Lowest level of a bridge between two quantum wells with 450 meV barriers

In this cross-section the outer rectangles reach to infinity. The inner columns are 8, 6 and 8 nm wide, and the inner row is 4 nm high.

  1   [2]   3   [4]   5
  6   [7]  [8]  [9]  10
 11  [12]  13  [14]  15

Brackets mark the well material, with V = 0 and effective mass m = 0.025. Elsewhere V = 450 meV and m = 0.067. Bound the lowest level E of −∇·c∇ + V in the plane, where c = (38.1/m) meV·nm², and its binding energy below the continuum of the quantum wells. Then bound the probabilities of some well-occupied rectangles.

Bounds, including those on the binding energy and probabilities, are rounded outwards (lower ones down, upper ones up). Gaps, binding energies and the probabilities' ranges come from the printed bounds.

In meV and nm, c = 1524 in the well and 568.7 outside. Motion along any one column or row costs at least that line's one-dimensional lowest level ε.

line | well widths | ε ≥
column 1, 6, 11 | no well | 450
column 2, 7, 12 | unbounded | 0
column 3, 8, 13 | 4 nm | 169.2
column 4, 9, 14 | unbounded | 0
column 5, 10, 15 | no well | 450
row 1, 2, 3, 4, 5 | 8 nm and 8 nm | 79.9
row 6, 7, 8, 9, 10 | 22 nm | 19.2
row 11, 12, 13, 14, 15 | 8 nm and 8 nm | 79.9

The outermost lines put the continuum's edge between 79.986 and 79.987. With ε as the potential along the other axis, and the smaller c throughout, the adiabatic bound is E ≥ 44.2 by columns and 63.0 by rows. Hard walls around an 8 nm strip give E ≤ 1524×π²/64 ≤ 235.1, too high to show binding.

Hersch's method gives each shared border its own number p, and adds p∫ψ² over that border to the energy on one side and −p∫ψ² on the other, which changes nothing in total. Each rectangle then separates into intervals with these Robin coefficients at their ends (c∂ψ/∂n + pψ = 0), and E is at least the lowest rectangle's level. The table gives each interval's two coefficients and its ground state, with rounded constants and coordinates measured within the rectangle, and adds up the exact levels, each rounded down.

rectangle | x ends: ground state | y ends: ground state | level ≥
1 | (open, −460): exp(0.809x) | (−20, open): exp(−0.0352y) | 450 − 372.2 − 0.8 = 77.0
2 | (460, 400): cos(0.224x − 0.93) | (−70, open): exp(−0.0459y) | 76.7 − 3.3 = 73.4
3 | (−400, −400): cosh(0.722x − 2.2) | (−210, open): exp(−0.369y) | 450 − 296.6 − 77.6 = 75.8
4 | (400, 460): cos(0.224x − 0.86) | (−70, open): exp(−0.0459y) | 76.7 − 3.3 = 73.4
5 | (−460, open): exp(−0.809x) | (−20, open): exp(−0.0352y) | 450 − 372.2 − 0.8 = 77.0
6 | (open, −460): exp(0.809x) | (20, 20): cos(0.131y − 0.26) | 450 − 372.2 + 9.7 = 87.5
7 | (460, 60): sin(0.164x + 0.50) | (70, 70): cos(0.149y − 0.30) | 40.8 + 33.9 = 74.7
8 | (−60, −60): cosh(0.117x − 0.35) | (210, 210): cos(0.251y − 0.50) | −20.9 + 96.0 = 75.1
9 | (60, 460): sin(0.164(8−x) + 0.50) | (70, 70): cos(0.149y − 0.30) | 40.8 + 33.9 = 74.7
10 | (−460, open): exp(−0.809x) | (20, 20): cos(0.131y − 0.26) | 450 − 372.2 + 9.7 = 87.5
11 | (open, −460): exp(0.809x) | (open, −20): exp(0.0352y) | 450 − 372.2 − 0.8 = 77.0
12 | (460, 400): cos(0.224x − 0.93) | (open, −70): exp(0.0459y) | 76.7 − 3.3 = 73.4
13 | (−400, −400): cosh(0.722x − 2.2) | (open, −210): exp(0.369y) | 450 − 296.6 − 77.6 = 75.8
14 | (400, 460): cos(0.224x − 0.86) | (open, −70): exp(0.0459y) | 76.7 − 3.3 = 73.4
15 | (−460, open): exp(−0.809x) | (open, −20): exp(0.0352y) | 450 − 372.2 − 0.8 = 77.0

Hence E ≥ 73.4, set by rectangles 2, 4, 12 and 14. Subdividing tightens this. Each row below uses the optimal p on its grid for the lower bound, and Rayleigh–Ritz with piecewise biquadratic functions for the upper one. Those end in exponential tails.

parts per inner side | per open side | numbers p | lower | upper | gap/binding | time
1 | 1 | 22 | 74.03 | 82.40 | 346% | 10 ms
2 | 2 | 104 | 76.93 | 78.16 | 51% | 30 ms
4 | 4 | 448 | 77.39 | 77.63 | 9.9% | 70 ms
8 | 8 | 1856 | 77.521 | 77.572 | 2.1% | 0.3 s
16 | 17 | 8068 | 77.554 | 77.567 | 0.54% | 1.7 s

It binds by 2.419 to 2.433 meV (the table divides by the first), where the adiabatic bound allows 17.0 and the certificate 6.6.

Add a potential ±v where the ground state has probability P. As a trial state it gives E(±v) ≤ E ± vP, so with E ≤ 77.567, Hersch's lower bounds on E(+v) and E(−v) confine P.

place | v | E(+v) ≥ | E(−v) ≥ | proved range of P | best trial state
2 | 1 | 77.694 | 77.306 | 12.7% to 26.1% | 19.2%
7 | 5 | 77.815 | 77.167 | 4.9% to 8.0% | 6.4%
8 | 5 | 77.676 | 77.356 | 2.1% to 4.3% | 3.1%
the barrier | 5 | 77.874 | 77.164 | 6.1% to 8.1% | 7.1%